Temple and Schur bounds for Fe₄ as a butterfly

All 4 sites are Fe³⁺ (s = 5/2). H = Σ J Sᵢ·Sⱼ over 5 bonds (model values, cm⁻¹):
J = 12 on 1–4
J = 10 on 1–2, 2–3, 2–4
J = 8 on 1–3
Bound E(S), the lowest energy of total spin S, and find the ground state's spin.

Bounds are rounded outwards (lower ones down, upper ones up), and the squared elements w and the terms of Schur's sum are rounded up. Errors and differences come from the printed numbers.

With S(…) summing spins, H is H₀ = 8 S₁·S(3,4) + 10 S(1,3,4)·S₂ plus V = 4 S₁·S₄. If S(3,4) and S(1,3,4) have spins a and b, H₀ has Kambe's levels ε = −4 a(a+1) − b(b+1) + 5 S(S+1) − 78.75. Also 4 S₁·S₄ ≥ −4×(5/2)×(5/2 + 1) = −35.

By Weyl, a sector's nth level is at least its nth ε − 35; ρ is this bound for n = 2. Its first Kambe state has ⟨H⟩ = η ≥ E, where each bond of V adds J × projection factors × the dot product of the groups it joins. V's squared elements w to other states follow from 6j symbols, and only nonzero ones are listed. Temple gives E ≥ η − Σw/(ρ − η) if η < ρ. The Schur complement gives E ≥ L if L < ρ and Σ w/(ε − 35 − L) ≤ η − L.

S = 0, 6 multiplets: (a, b) = (5, 5/2) at ε = −207.5, (4, 5/2) at −167.5, (3, 5/2) at −135.5, (2, 5/2) at −111.5, …
  η = −207.5 + 4×(1/2)×(−15) = −237.5, and ρ = −202.5.
  To (4, 5/2) at −167.5: w = 4²×275/144 < 30.56
  Temple: E ≥ −237.5 − 30.56/35 ≥ −238.374.
  Schur: L = −238.353 works, as 30.56/35.853 ≤ 0.8524 ≤ 0.853.

S = 1, 15 multiplets: (a, b) = (5, 7/2) at ε = −204.5, (5, 5/2) at −197.5, (4, 7/2) at −164.5, (4, 5/2) at −157.5, …
  η = −204.5 + 4×(1/2)×(−23/2) = −227.5, and ρ = −232.5.
  To (4, 7/2) at −164.5: w = 4²×4 = 64
  Temple fails, as η ≥ ρ.
  Schur: L = −232.501 works, as 64/33.001 ≤ 1.9394 ≤ 5.001. Only L < ρ stops L from rising, although V doesn't couple the first state to the second.

S = 2, 21 multiplets: (a, b) = (5, 9/2) at ε = −193.5, (5, 7/2) at −184.5, (5, 5/2) at −177.5, (4, 9/2) at −153.5, …
  η = −193.5 + 4×(1/2)×(−7) = −207.5, and ρ = −219.5.
  To (4, 9/2) at −153.5: w = 4²×91/16 = 91
  Temple fails, as η ≥ ρ.
  Schur: L = −219.501 works, as 91/31.001 ≤ 2.9354 ≤ 12.001. Only L < ρ stops L from rising, although V doesn't couple the first state to the second.

Diagonalization certifies −238.11758 ≤ E(0) ≤ −238.11757. Errors from that upper end, relative to η − E ≈ −237.5 + 238.11757 = 0.61757, with Schur and Ritz keeping the lowest Kambe states exactly:
  Weyl: ≥ −242.5 (710%)
  Temple: ≥ −238.374 (42%)
  1 state: ≥ −238.353 (38%), ≤ −237.5 (100%)
  2 states: ≥ −238.1221 (0.73%), ≤ −238.103 (2.4%)
  3 states: ≥ −238.11765 (0.013%), ≤ −238.11733 (0.039%)
Second-order perturbation theory, −237.5 − 30.56/40 ≈ −238.264, is too low by 24% of η − E.

For other spins Weyl gives E(3) ≥ −209.5 from (5, 11/2), E(4) ≥ −182.5 from (5, 13/2), E(5) ≥ −147.5 from (5, 15/2), and no less for the rest. So S = 0 is lowest, by between −232.501 + 238.11757 = 5.61657 and −227.5 + 238.11758 = 10.61758 cm⁻¹.